Casimir bounds for Fe₆Ni₆ as a strip of 10 edge-sharing triangles

Sites 1, 3, 5, 8, 10, 12 are Fe³⁺ (s = 5/2); sites 2, 4, 6, 7, 9, 11 are Ni²⁺ (s = 1). H = Σ J Sᵢ·Sⱼ over 21 bonds (model values, cm⁻¹):
J = 30 on 5–7, 6–8
J = 20 on 1–2, 1–3, 2–3, 3–4, 3–5, 4–5, 5–6, 7–8, 8–9, 8–10, 9–10, 10–11, 10–12, 11–12
J = 12 on 2–4, 4–6, 7–9, 9–11
J = 10 on 6–7
Bound E₀, the lowest of its 3.4×10⁷ energies, by splitting H into solvable pieces.

Bounds, including those in the coupled state's steps, are rounded outwards (lower ones down, upper ones up). Gaps, the slack and its shares come from the printed numbers.

If H is a sum of pieces, E₀ is at least the sum of their lowest eigenvalues. S(A) sums the spins on the sites A, so S(A)² = Σ s(s+1) + 2Σ Sᵢ·Sⱼ. Two such spins of sizes a and b, coupled to c (written a ⊗ b → c), have S(A)·S(B) = [c(c+1) − a(a+1) − b(b+1)]/2. Images are under (1 12)(2 11)(3 10)(4 9)(5 8)(6 7).

Minimizing each bond, E₀ ≥ −10×20×1×(5/2 + 1) − 4×20×(5/2)×(5/2 + 1) − 4×12×1×(1 + 1) − 2×30×1×(5/2 + 1) − 10×1×(1 + 1) = −1726. That would need S₃·S(1,2,4,5) = −2×8.75 − 2×3.5 = −24.5, below its minimum −20.

A star is a site with some of its neighbours. A linear program shares the couplings among stars:
  10 S₃·S(1,2,4,5) ≥ −10×(5/2)×(7 + 1) = −200; likewise S₁₀·S(8,9,11,12)
  2 S₄·S(2,3,5,6) ≥ −2×1×(7 + 1) = −16; likewise S₉·S(7,8,10,11)
  10 S₂·S(1,3,4) ≥ −10×1×(6 + 1) = −70; likewise S₁₁·S(9,10,12)
  8 S₄·S(3,5,6) ≥ −8×1×(6 + 1) = −56; likewise S₉·S(7,8,10)
  10 S₅·S(3,4,7) ≥ −10×(5/2)×(9/2 + 1) = −137.5; likewise S₈·S(6,9,10)
  2 S₆·S(4,5,8) ≥ −2×1×(6 + 1) = −14; likewise S₇·S(5,8,9)
  5 S₆·S(5,7,8) ≥ −5×1×(6 + 1) = −35; likewise S₇·S(5,6,8)
  10 S₁·S(2,3) ≥ −10×(5/2)×(7/2 + 1) = −112.5; likewise S₁₂·S(10,11)
  13 S₆·S(5,8) ≥ −13×1×(5 + 1) = −78; likewise S₇·S(5,8)
Pairs in several pieces get their full J: 2×10 = 20 on 1–2, 1–3, 2–3, 3–5; 10 + 2 = 12 on 2–4; 10 + 8 + 2 = 20 on 3–4, 4–5; 8 + 2×2 = 12 on 4–6; 13 + 5 + 2 = 20 on 5–6; 13 + 10 + 5 + 2 = 30 on 5–7; 2×5 = 10 on 6–7 (and pairs equivalent by symmetry). So E₀ ≥ −2×200 − 2×16 − 2×70 − 2×56 − 2×137.5 − 2×14 − 2×35 − 2×112.5 − 2×78 = −1438. No weights do better: ⟨Sᵢ·Sⱼ⟩ = −3.5 on 1–2, 5–7, 6–8, 11–12; −7.75 on 1–3, 10–12; −2.5 on 2–3, 5–6, 7–8, 10–11; −1 on 2–4, 4–6, 6–7, 7–9, 9–11; −2.75 on 3–4, 9–10; −7 on 3–5, 8–10; −3.25 on 4–5, 8–9 obeys all such inequalities at this energy. But it makes S(1,2,3)² = 19.5 + 2×(−3.5 − 7.75 − 2.5) = −8, below its minimum 0.

Adding triangles:
  10 S(1,2,3)² ≥ 0; likewise S(10,11,12)²
  10 S(3,4,5)² ≥ 0; likewise S(8,9,10)²
  12 S₄·S(2,6) ≥ −12×1×(2 + 1) = −36; likewise S₉·S(7,11)
  2.5 S(5,6,7)² ≥ 2.5×(1/2)×(3/2) = 1.875; likewise S(6,7,8)²
  15 S₆·S(5,8) ≥ −15×1×(5 + 1) = −90; likewise S₇·S(5,8)
  10 S₅·S₇ ≥ −10×1×(5/2 + 1) = −35; likewise S₆·S₈
Pairs in several pieces get their full J: 15 + 5 = 20 on 5–6; 15 + 10 + 5 = 30 on 5–7; 2×5 = 10 on 6–7 (and pairs equivalent by symmetry). Subtract the squares' s(s+1) terms, 85×8.75 + 50×2 = 843.75. So E₀ ≥ −2×36 + 2×1.875 − 2×90 − 2×35 − 843.75 = −1162. Bicliques such as S(1,4)·S(2,3) gain nothing.

S(A)², S(B)² and S(A)·S(B) commute, so mixed pieces are solvable too, bonded or not:
  20 S₃·S(1,2,4,5) + 5 S(1,2,4,5)² is least at 5/2 ⊗ 5 → 5/2: 20×(−15) + 5×30 = −150 [2 images]
  −10 S(1,2)·S(4,5) + 5 S(1,2)² + 3.3 S(4,5)² is least at 7/2 ⊗ 7/2 → 7: −10×12.25 + 5×15.75 + 3.3×15.75 = 8.225 [2 images]
  −2.4 S(4,5)·S(6,8) + 0.5 S(4,5)² + 3.8 S(6,8)² is least at 7/2 ⊗ 3/2 → 5: −2.4×5.25 + 0.5×15.75 + 3.8×3.75 = 9.525 [2 images]
  8 S(5,8)·S(6,7) + 5 S(6,7)² is least at 5 ⊗ 2 → 3: 8×(−12) + 5×6 = −66
  14.4 S₆·S(4,5,8) + 1.2 S(4,5,8)² is least at 1 ⊗ 6 → 5: 14.4×(−7) + 1.2×42 = −50.4 [2 images]
  12 S₂·S₄ ≥ −12×1×(1 + 1) = −24; likewise S₉·S₁₁
Pairs in several pieces get their full J: 2×10 = 20 on 1–2; 10 − 10 = 0 on 1–4, 1–5, 2–5; 12 + 10 − 10 = 12 on 2–4; 10 + 6.6 + 2.4 + 1 = 20 on 4–5; 14.4 − 2.4 = 12 on 4–6; 2.4 − 2.4 = 0 on 4–8; 14.4 + 8 − 2.4 = 20 on 5–6; 14.4 + 8 + 7.6 = 30 on 5–7; 2×2.4 − 2×2.4 = 0 on 5–8 (and pairs equivalent by symmetry). Subtract the squares' s(s+1) terms, 50×8.75 + 57.6×2 = 552.7. So E₀ ≥ −2×150 + 2×8.225 + 2×9.525 − 66 − 2×50.4 − 2×24 − 552.7 = −1032.

Any state's mean energy bounds E₀ from above. A collinear state with 2, 3, 6, 7, 10, 11 down frustrates 2–3, 4–5, 6–7, 8–9, 10–11 and gives −4×125 − 2×75 − 6×50 − 4×12 + 10 + 4×50 = −788. In a coupled state Sᵢ acts as gᵢS(A) (projection theorem), with g = 1 at first. Joining A to B adds the energy K times the product S(A)·S(B), where K = Σ J gᵢgⱼ over the bonds between them:
  Align S(1,4) to 7/2: g = 2/7 for s = 1 and 5/7 for s = 5/2.
  Align S(6,7) to 2: g = 1/2, inner bonds 10×1 = 10.
  Align S(9,12) to 7/2: g = 2/7 for s = 1 and 5/7 for s = 5/2.
  S(1,4) with S₂, 7/2 ⊗ 1 → 5/2: product (8.75 − 15.75 − 2)/2 = −4.5, K = 20×(5/7) + 12×(2/7) = 124/7, energy −558/7; g scales by (15.75 − 4.5)/8.75 = 9/7 and −2/7.
  S(1,2,4) with S₅, 5/2 ⊗ 5/2 → 5: product (30 − 8.75 − 8.75)/2 = 6.25, K = 20×(18/49) = 360/49, energy 2250/49; g scales by 1/2 and 1/2.
  S(1,2,4,5) with S₃, 5 ⊗ 5/2 → 5/2: product (8.75 − 30 − 8.75)/2 = −15, K = 20×(45/98) + 20×(−1/7) + 20×(9/49) + 20×(1/2) = 20, energy −300; g scales by (30 − 15)/8.75 = 12/7 and −5/7.
  S(1…5) with S₈, 5/2 ⊗ 5/2 → 5: product (30 − 8.75 − 8.75)/2 = 6.25, K = 0, energy 0; g scales by 1/2 and 1/2.
  S(1…5,8) with S(6,7), 5 ⊗ 2 → 3: product (12 − 30 − 6)/2 = −12, K = 12×(54/343)×(1/2) + 20×(3/7)×(1/2) + 30×(3/7)×(1/2) + 30×(1/2)×(1/2) + 20×(1/2)×(1/2) = 16573/686, energy < −289.90; g scales by (30 − 12)/12 = 3/2 and −1/2.
  S(9,12) with S₁₁, 7/2 ⊗ 1 → 5/2: product (8.75 − 15.75 − 2)/2 = −4.5, K = 12×(2/7) + 20×(5/7) = 124/7, energy −558/7; g scales by (15.75 − 4.5)/8.75 = 9/7 and −2/7.
  S(1…8) with S(9,11,12), 3 ⊗ 5/2 → 11/2: product (35.75 − 12 − 8.75)/2 = 7.5, K = 12×(−1/4)×(18/49) + 20×(18/49)×(3/4) = 216/49, energy 1620/49; g scales by (12 + 7.5)/35.75 = 6/11 and 5/11.
  S(1…9,11,12) with S₁₀, 11/2 ⊗ 5/2 → 3: product (12 − 35.75 − 8.75)/2 = −16.25, K = 20×(9/22) + 20×(90/539) + 20×(−10/77) + 20×(225/539) = 190/11, energy −6175/22.
So E₀ ≤ 10 − 2×558/7 + 2250/49 − 300 − 289.90 + 1620/49 − 6175/22 < −941.03, with S = 3.

method | certified E₀ | relative gap to −974.20
21 bonds | ≥ −1726.00 | 77%
+ 98 stars | ≥ −1438.00 | 48%
+ 10 triangles | ≥ −1162.00 | 19%
+ 9 bicliques | ≥ −1162.00 | 19%
11 pieces as above | ≥ −1032.00 | 5.9%
best mixed pieces found on pairs, ≤ 6 connected sites, stars or bicliques (0.8 s) | ≥ −1031.55 | 5.9%
SDP, ⟨O†O⟩ ≥ 0 for O linear in the spins (36 moments, <0.1 s) | ≥ −1227.10 | 26%
SDP, O quadratic (1167 moments, 2 s) | ≥ −984.90 | 1.1%
collinear | ≤ −788.00 | 19%
coupled | ≤ −941.03 | 3.4%
matrix-product state (80 multiplets kept, S = 3, 2 s) | ≤ −974.20 | 0

Uncertified ⟨Sᵢ·Sⱼ⟩, averaged over images, in the matrix-product state (coupled state in brackets): −2.25 (−3.21) on 1–2, −6.96 (−6.84) on 1–3, 0.89 (2.13) on 2–3, −1.47 (−1.29) on 2–4, −1.81 (−2.73) on 3–4, −6.80 (−7.07) on 3–5, 0.75 (2.18) on 4–5, −0.46 (−0.82) on 4–6, −2.63 (−2.79) on 5–6, −3.08 (−2.79) on 5–7, 0.95 (1.00) on 6–7. The last split's slack, −974.2 + 1032 = 57.8, divides among its pieces by how far their means in that state (from unrounded correlations) exceed their minima:
piece | mean | minimum | share with images
−10 S(1,2)·S(4,5) + 5 S(1,2)² + 3.3 S(4,5)² | 18.4 | 8.225 | 35%
12 S₂·S₄ | −17.7 | −24 | 22%
−2.4 S(4,5)·S(6,8) + 0.5 S(4,5)² + 3.8 S(6,8)² | 15.5 | 9.525 | 21%
20 S₃·S(1,2,4,5) + 5 S(1,2,4,5)² | −147.7 | −150 | 8%
14.4 S₆·S(4,5,8) + 1.2 S(4,5,8)² | −48.3 | −50.4 | 7%
8 S(5,8)·S(6,7) + 5 S(6,7)² | −61.9 | −66 | 7%